Order of two Bloch levels at Γ in a rectangular lattice with plane group p2mm

A particle in the infinite continuum has H = −∇² + V, with

V = 0.8 C₁ − 0.5 C₂
C₁ = cos x
C₂ = cos x cos y

The coordinates are the phases bᵢ·r of the cell's reciprocal basis, so ∇² = ∂x² + 1.5∂y², with energies in units of ħ²b₁²/2m. Reciprocal vectors G = (h, j) have integer entries, and |G|² = h² + 1.5j².

At Bloch vector k = (0, 0), sector A is even under (x, y) → (−x, y) and (x, −y). Sector B is even under (x, −y), and odd under (−x, y). Bound their lowest levels, E_A and E_B, and Δ = E_B − E_A.

Bounds are rounded outwards (lower ones down, upper ones up). Percentages, and bounds on Δ for this V, come from the printed numbers.

Term by term, V ≥ v = −(0.8×1 + 0.5×1) = −1.3.

Sector A has symmetrized waves of kinetic energy 0, 1, 1.5, …, of which six are needed.

function | kinetic energy t | mean square
f₁ = 1 | 0 | 1
f₂ = cos x | 1 | 1/2
f₃ = cos y | 1.5 | 1/2
f₄ = cos x cos y | 2.5 | 1/4
f₅ = cos 2x | 4 | 1/2
f₆ = cos 2x cos y | 5.5 | 1/4

C₁f₁ = f₂
C₂f₁ = f₄
Vf₁ = 0.8 f₂ − 0.5 f₄
C₁f₂ = (1/2) f₁ + (1/2) f₅
C₂f₂ = (1/2) f₃ + (1/2) f₆
Vf₂ = 0.4 f₁ − 0.25 f₃ + 0.4 f₅ − 0.25 f₆

So f₁ has energy θ = 0, and squared couplings (after normalization) w₂ = 0.8²/2 = 0.32 and w₄ = 0.5²/4 = 0.0625. Orthogonal to f₁ and f₂, H ≥ t + v ≥ 1.5 − 1.3 = 0.2. So E = −0.322 is a lower bound if the Schur complement of H − E on f₁ and f₂ is nonnegative. Each other function lowers that by at most the product of its couplings over t + v − E, which leaves [[a, b], [b, c]], with
a = 0.322 − 0.0625/1.522 ≥ 0.2809
c = 0.661 − 0.03125/0.522 − 0.08/3.022 − 0.015625/4.522 ≥ 0.5712
b = 0.4
As a > 0 and ac ≥ b², E_A ≥ −0.322. From above, f₁ + u f₂ has energy (0.8 u + 0.5 u²)/(1 + 0.5 u²), and u = −0.64 gives E_A ≤ −0.254.

Sector B starts at t = 1, 2.5, 4, …, of which six are needed.

function | t | mean square
g₁ = sin x | 1 | 1/2
g₂ = sin x cos y | 2.5 | 1/4
g₃ = sin 2x | 4 | 1/2
g₄ = sin 2x cos y | 5.5 | 1/4
g₅ = sin 3x | 9 | 1/2
g₆ = sin 3x cos y | 10.5 | 1/4

C₁g₁ = (1/2) g₃
C₂g₁ = (1/2) g₄
Vg₁ = 0.4 g₃ − 0.25 g₄
C₁g₃ = (1/2) g₁ + (1/2) g₅
C₂g₃ = (1/2) g₂ + (1/2) g₆
Vg₃ = 0.4 g₁ − 0.25 g₂ + 0.4 g₅ − 0.25 g₆

Here θ = 1, and w₃ = 0.4² = 0.16 and w₄ = 0.25²/2 = 0.03125. Keeping g₁ and g₃, with E = 0.9356 below 2.5 − 1.3:
a = 0.0644 − 0.03125/3.2644 ≥ 0.05482
c = 3.0644 − 0.03125/0.2644 − 0.16/6.7644 − 0.03125/8.2644 ≥ 2.91877
b = 0.4
As a > 0 and ac ≥ b², E_B ≥ 0.9356. From above, g₁ + u g₃ has energy (1 + 0.8 u + 4 u²)/(1 + u²), and u = −0.13 gives E_B ≤ 0.9476.

So far 1.1896 ≤ Δ ≤ 1.2696, which already puts A lower. Now let P project on a sector's n functions of least kinetic energy, listed above or not. Ritz's upper bound ignores the rest. Schur's lower bound keeps the couplings to them, but lowers V to −1.3 among them. Aronszajn's lowers W = V + 1.3 ≥ 0 to WP(PWP)⁻¹PW, and also bounds the second level, which Temple's inequality needs.

sector | n | Ritz (upper) | Schur | Aronszajn | Temple | (upper − best lower)/splitting | time
A | 1 | 0.00 | −0.75 | −0.60 | −1.92 | 49% | 2 ms
A | 3 | −0.261 | −0.322 | −0.310 | −0.345 | 4.0% | 2 ms
A | 7 | −0.29728 | −0.29746 | −0.29745 | −0.29825 | 0.014% | 2 ms
A | 17 | −0.29743622 | −0.29743623 | −0.29743623 | −0.29743631 | 8.1×10⁻⁷% | 2 ms
B | 1 | 1.000 | 0.901 | 0.908 | 0.043 | 7.4% | 2 ms
B | 3 | 0.948 | 0.936 | 0.936 | 0.922 | 0.97% | 2 ms
B | 7 | 0.93943 | 0.93923 | 0.93923 | 0.93834 | 0.016% | 2 ms
B | 17 | 0.93925935 | 0.93925934 | 0.93925934 | 0.93925933 | 8.1×10⁻⁷% | 2 ms

Hence 1.23669556 ≤ Δ ≤ 1.23669558, and A is lower. Among all the levels at this k (uncertified), E_A is band 1 and E_B is band 2.

First-order perturbation theory gives Δ = 1. Second order gives 0 − 0.32/1 − 0.0625/2.5 ≈ −0.34500 for A, which is provably too low, by about 3.8% of |Δ|. For B it gives 1 − 0.16/3 − 0.03125/4.5 ≈ 0.93972, which is provably too high, by about 0.037% of |Δ|.

By Hellmann–Feynman, ⟨C⟩ is a level's slope in that term's amplitude. Every term has mean 0 in f₁ and g₁. The means in the converged states are uncertified, and the last column is proved.

term | mean in state A | in state B | Δ without the term
C₁ | −0.57 | −0.13 | [1.01, 1.02]
C₂ | 0.14 | 0.03 | [1.20, 1.21]